Quenched free energy of a disordered Blume–Capel chain

An infinite chain has spins σ = 0, ±1. A step adds a spin, with weight x^(1 + σσ′) for its bond, times u if it is ±1 or v if it is 0. Steps are independently of type A with u = 4, B with u = 6 or C with u = 1, equally likely, and x = 2 and v = 1 throughout. Bound γ = lim ⟨ln Z⟩/N = −βf per step.

Bounds are rounded outwards (lower ones down, upper ones up), as are the least and greatest ratios below. Gaps come from the printed numbers.

The state is the last spin, ±1 or 0. From the old state (row) to the new (column), the transfer matrices are A = [20 2; 16 2], B = [30 2; 24 2] and C = [5 2; 4 2].

By Jensen, averaging Z itself bounds γ from above: (1/3)A + (1/3)B + (1/3)C = [55 6; 44 6]/3 has the characteristic polynomial 3λ² − 61λ + 22 and top eigenvalue (61 + √3457)/6 ≈ 19.9660, so γ ≤ 2.9941. Multiplying each type's matrix by some c > 0 only adds ⟨ln c⟩ to γ, but can improve this annealed bound (Morita). Annealing shifts the types' frequencies to 0.361, 0.528 and 0.111, and c = (3, 2, 9) counters that. It gives [165 28; 132 28]/3, with eigenvalue (193 + √33553)/6 ≈ 62.6958, and subtracting (1/3) ln 3 + (1/3) ln 2 + (1/3) ln 9 leaves γ ≤ 2.8087. Such weights on runs of 2 and 3 steps give 2.8081300 and 2.8081300. From below, ln Z is convex in the entries' logarithms, so each entry may be replaced by its geometric mean: [14.4225 2; 11.5380 2] has eigenvalue 16.0634, and γ ≥ 2.7765.

End the product of matrices with the column e = (4, 3), which doesn't change γ. A step M after the k steps W multiplies Z by a weighted mean of the ratios of WMe's components to We's, whatever came earlier. So the mean logarithms of the least and greatest ratio bound γ.
k = 0: Ae = (86, 70): 43/2 to 70/3; Be = (126, 102): 63/2 to 34; Ce = (26, 22): 13/2 to 22/3. So (1/3) ln(43/2) + (1/3) ln(63/2) + (1/3) ln(13/2) ≤ γ ≤ (1/3) ln(70/3) + (1/3) ln 34 + (1/3) ln(22/3), or 2.796 ≤ γ ≤ 2.890.
k = 1: AAe = (1860, 1516): 930/43 to 758/35; ABe = (2724, 2220): 1362/43 to 222/7; ACe = (564, 460): 282/43 to 46/7; BAe = (2720, 2204): 1360/63 to 1102/51; BBe = (3984, 3228): 664/21 to 538/17; BCe = (824, 668): 412/63 to 334/51; CAe = (570, 484): 285/13 to 22; CBe = (834, 708): 417/13 to 354/11; CCe = (174, 148): 87/13 to 74/11. So 2.8078 ≤ γ ≤ 2.8101.
k = 2: AAAe = (40232, 32792): 21.630 to 21.631; AABe = (58920, 48024): 982/31 to 31.679; AACe = (12200, 9944): 610/93 to 6.560; ABAe = (58808, 47928): 21.588 to 21.590; ABBe = (86136, 70200): 31.621 to 1170/37; ABCe = (17816, 14520): 6.540 to 242/37; ACAe = (12368, 10088): 21.929 to 21.931; ACBe = (18096, 14760): 1508/47 to 738/23; ACCe = (3776, 3080): 944/141 to 154/23; BAAe = (58832, 47672): 21.629 to 21.630; BABe = (86160, 69816): 1077/34 to 31.677; BACe = (17840, 14456): 223/34 to 6.559; BBAe = (86008, 69688): 21.588 to 21.589; BBBe = (125976, 102072): 31.620 to 31.621; BBCe = (26056, 21112): 6.540 to 6.541; BCAe = (18068, 14648): 21.927 to 21.929; BCBe = (26436, 21432): 32.082 to 32.084; BCCe = (5516, 4472): 6.694 to 6.695; CAAe = (12332, 10472): 21.635 to 238/11; CABe = (18060, 15336): 602/19 to 31.686; CACe = (3740, 3176): 374/57 to 794/121; CBAe = (18008, 15288): 21.592 to 1274/59; CBBe = (26376, 22392): 31.625 to 1866/59; CBCe = (5456, 4632): 6.541 to 386/59; CCAe = (3818, 3248): 1909/87 to 812/37; CCBe = (5586, 4752): 931/29 to 1188/37; CCCe = (1166, 992): 583/87 to 248/37. The unrounded ratios give 2.808122 ≤ γ ≤ 2.808178.

Gaps are relative to the plain annealed bound's excess over the last row's midpoint, 0.186.
k | sequences | γ ≥ | γ ≤ | gap | time
2 | 27 | 2.808122 | 2.808178 | 0.030% | <0.01 s
3 | 81 | 2.8081297 | 2.8081311 | 0.00075% | <0.01 s
4 | 243 | 2.808129912 | 2.808129946 | 1.8×10⁻⁵% | <0.01 s
5 | 729 | 2.808129917 | 2.808129918 | 5.4×10⁻⁷% | <0.01 s

The periodic chain ABC = [3416 1384; 2784 1128] grows at 2.8072 per step, below γ. Long pure stretches, with eigenvalues 11 + √113, 16 + 2√61 and (7 + √41)/2, give 2.8101, above γ.